Frustrating spins 1/2 and 3/2 on a three-bladed propeller of triangles

Site 1 has spin s = 1/2; sites 2…7 have spin s = 3/2. H = Σ J Sᵢ·Sⱼ over 9 bonds:
J = 3 on 1–3, 1–4, 1–6, 1–7
J = 2 on 2–3, 4–5
J = x on 1–2, 1–5, 6–7
As x rises from 0, bound the first point x* at which the ground state's total spin changes.

Bounds are rounded outwards (lower ones down, upper ones up), and the intercepts and slopes of the states' lines are rounded up. Percentages come from the printed bounds.

Write H = A + xB. For x ≤ 0, Lieb–Mattis applies to the sublattices {1,2,5} and {3,4,6,7}, of spins 1/2 + 2×3/2 = 7/2 and 4×3/2 = 6, so S = 5/2. Let E be the lowest energy with S = 5/2, and F that of the other 9 sectors. Certified diagonalization (<0.1 s) gives, at x = 0:
S | multiplets | energy ≥ | slope ⟨B⟩ ≤
1/2 | 124 | −20.852 | −1.473
3/2 | 210 | −22.156 | 0.497
5/2 | 240 | −23.538 | 3.474
7/2 | 216 | −22.026 | 3.256
9/2 | 160 | −20.009 | 2.834
11/2 | 99 | −16.721 | 2.603
The 4 sectors left out have energy ≥ −12.845.

Split B into solvable pieces, with S(…) summing spins:
  S₁·S(2,5) ≥ −(1/2)×(3 + 1) = −2
  S₆·S₇ ≥ −(3/2)×(3/2 + 1) = −3.75
So B ≥ −2 − 3.75 = −5.75. By Weyl, F ≥ −22.156 − 5.75x while E's state at x = 0 gives E ≤ −23.537 + 3.474x, so x* ≥ 1.381/9.224 ≥ 0.149.

E and F are concave, so they lie above their chords and below their states' lines ⟨A⟩ + x⟨B⟩. The spin holds while one of E's lines is under F's chords, and has changed once one of F's lines is under E's chords. A coarse scan first finds the spin changed at x = 1, so start there.
x = 1: E ≥ −20.529 with line −20.664 + 0.137x, and F ≥ −22.37 (S = 1/2) with line −20.793 − 1.576x.
  −23.537 + 3.474x minus F's chord is −1.381 at 0 and 2.307 at 1, so x* ≥ 1×1.381/3.688 ≥ 0.37.
  S = 3/2's line from x = 0, −22.155 + 0.497x, minus E's chord is 1.383 at 0 and −1.129 at 1, so x* ≤ 1×1.383/2.512 ≤ 0.56.
x = 0.5: E ≥ −21.815 with line −23.522 + 3.416x, and F ≥ −21.92 (S = 3/2) with line −22.142 + 0.445x.
  −23.522 + 3.416x minus F's chord is −1.366 at 0 and 0.106 at 0.5, so x* ≥ 0.5×1.366/1.472 ≥ 0.4639.
  −22.142 + 0.445x minus E's chord is 1.396 at 0 and −0.1045 at 0.5, so x* ≤ 0.5×1.396/1.5005 ≤ 0.4652.

So 0.4639 ≤ x* ≤ 0.4652. The width is 0.28% of the lower end, and Weyl's bound reached 32% of that end. To first order in x, S = 3/2 would cross at (−22.156 + 23.538)/(3.474 − 0.497) ≈ 0.464. Classical spins start to cant near 0.500. Further diagonalization finds a ground state with S = 3/2 at x = 0.467; S = 1/2 at x = 1, 2, 3, 4, 6, 10 and 20.